Bounds on the strength of the ²B₁ → ²A₁ line of H₂Se⁺

H₂Se⁺ lies in the yz plane, with z pointing from Se along the bisector of its two equal bonds. It has Se–H = 1.49 Å and ∠HSeH = 92°. Ĥ is the Coulomb Hamiltonian of 7 electrons (28 more are frozen) in 6 orbitals: 8a₁² 4b₂² 9a₁² 4b₁¹ of Hartree–Fock (ROHF) in cc-pVDZ, and the 2 virtual combinations closest to the STO-3G space. Its rounded integrals define a finite-basis problem, not the continuum one. Energies are in mEh, with totals counted from E(ROHF) = −2400.645 Eh. The spin-averaged Fock levels are 8a₁ −1240 (80% on Se), 4b₂ −851 (53% on Se), 9a₁ −779 (78% on Se), 4b₁ −510 (100% on Se), 5b₂ −11 (53% on H) and 10a₁ 76 (59% on H). Percentages are uncertified weights of orbitals on sets of like atoms and, below, of vectors in excitations i → a of the ROHF determinant (only the largest are listed). The active orbitals are then relaxed to minimize the mean energy of the two states below (CASSCF), and keep their names.

ψ₀ is the lowest of 49 ²B₁ states and ψ₁ the lowest of 59 ²A₁ states (in C₂v), ω above it. Bound T = |⟨ψ₁|Σx|ψ₀⟩|, with the sum over electrons, in bohr, and this component's oscillator strength f = ⅔ωT² (ω in Eh), given sharp floors under the next level of each symmetry. The trial pairs φ₀, φ₁ start from the determinant with ROHF's occupations and its best combination of single excitations (rank 0/1), and are improved by the Ritz method in their Krylov spaces. Bounds are rounded outwards. Widths are taken from the printed bounds; other table entries, intermediate steps and diagnostics use unrounded values.

As an exception, the bounds on f come from the printed ones on T and ω. The sines s₀ and s₁ and the margin e are rounded up, and the percentage after “at least” down.

ψ₁ is 96% 9a₁ → 4b₁. The second levels, rounded down and proved by untimed Cholesky factorizations, are β = 400 for ²B₁ (77% 4b₂ → 5b₂) and 396 for ²A₁ (54% 4b₁ → 10a₁). Filling the highest eigenvalues of x in these orbitals, 1.15, 0, 0 and 0, with 7 electrons gives ‖Σx‖ ≤ 2.3.

A trial state with mean energy E and spread σ is within an angle tan θ ≤ σ/(β − E) of its target; call the resulting sines s₀ and s₁. Let t = |⟨φ₁|Σx|φ₀⟩|, and let Δ_j = √(‖Σx φ_j‖² − t²) be the size of whatever else the operator makes of φ_j. Splitting each ψ along and across its φ, Cauchy–Schwarz puts T within e = s₁Δ₀ + s₀Δ₁ + s₀s₁‖Σx‖ of t cos θ₀ cos θ₁.

At Krylov 4, tan θ₀ ≤ 13.64/(400 + 39.18) and tan θ₁ ≤ 13.96/(396 − 80.23), so s₀ = 0.0311 and s₁ = 0.0442. There t = 0.3771, Δ₀ = 1.04 (84% 8a₁ → 4b₁ and 12% 4b₁ → 10a₁) and Δ₁ = 0.599 (94% 9a₁ → 10a₁). So e = 0.0442×1.04 + 0.0311×0.599 + 0.0311×0.0442×2.3 ≈ 0.068, and T lies between 0.9985×0.3771 − e and 0.3771 + e, in [0.30, 0.45]. Temple's corrections σ²/(β − E) are 0.424 and 0.618, which put ω in [118.7, 119.9] about E₁ − E₀ = 119.41.
trial pair | dimensions | ms | t | Δ₀ | Δ₁ | s₀ | s₁ | T | ω | f
rank 0/1 | 1/3 | 0.4 | 0.3853 | 1.08 | 0.599 | 0.488 | 0.611 | [0, 2.1] | [−47, 242] | ≤ 0.72
Krylov 2 | 2/2 | 0.3 | 0.3797 | 1.04 | 0.603 | 0.161 | 0.214 | [0, 0.78] | [104, 132] | [0, 0.054]
Krylov 4 | 4/4 | 0.7 | 0.3771 | 1.04 | 0.599 | 0.0311 | 0.0442 | [0.30, 0.45] | [118.7, 119.9] | [0.0071, 0.0162]
Krylov 6 | 6/6 | 1 | 0.3752 | 1.04 | 0.595 | 0.00761 | 0.0142 | [0.355, 0.395] | [119.379, 119.469] | [0.0100, 0.0125]
Krylov 8 | 8/8 | 2 | 0.3719 | 1.04 | 0.594 | 0.00128 | 0.00312 | [0.3679, 0.3760] | [119.427, 119.432] | [0.01077, 0.01126]
Krylov 12 | 12/12 | 3 | 0.3716 | 1.04 | 0.595 | 4.72×10⁻⁵ | 0.000220 | [0.37132, 0.37184] | [119.429, 119.430] | [0.010977, 0.011009]
Krylov 16 | 16/16 | 3 | 0.3716 | 1.04 | 0.595 | 6.20×10⁻⁷ | 1.14×10⁻⁵ | [0.371620, 0.371646] | [119.429, 119.430] | [0.010995, 0.010998]

At Krylov 12, 89% of e comes from the upper state's angle alone; the upper state is 316 below its β, and the lower one 439. At Krylov 16, where one trial state is all but exact, T's interval, of first order in the errors, is 0.0070% of its middle wide, while ω's, of second order, is 0.00084%. This space has no diffuse or outer correlating orbitals, so the real line can lie far from the model's. The starting pair gives f = 0.0116, at least 5.4% too high.

Varying ∠HSeH, with new orbitals, Krylov 16 gives:
∠HSeH | upper state | s₀ | s₁ | T | ω
92° | 96% 9a₁ → 4b₁ | 6.20×10⁻⁷ | 1.14×10⁻⁵ | [0.371620, 0.371646] | [119.429, 119.430]
120° | 97% 9a₁ → 4b₁ | 4.83×10⁻⁶ | 1.73×10⁻⁵ | [0.334038, 0.334081] | [81.179, 81.180]
140° | 97% 9a₁ → 4b₁ | 1.64×10⁻⁵ | 1.39×10⁻⁵ | [0.300444, 0.300492] | [51.695, 51.696]
160° | 96% 9a₁ → 4b₁ | 0.000244 | 0.000184 | [0.23523, 0.23590] | [21.746, 21.747]

So T falls at each step from 92° to 160°. The energy ω falls at each step from 92° to 160°.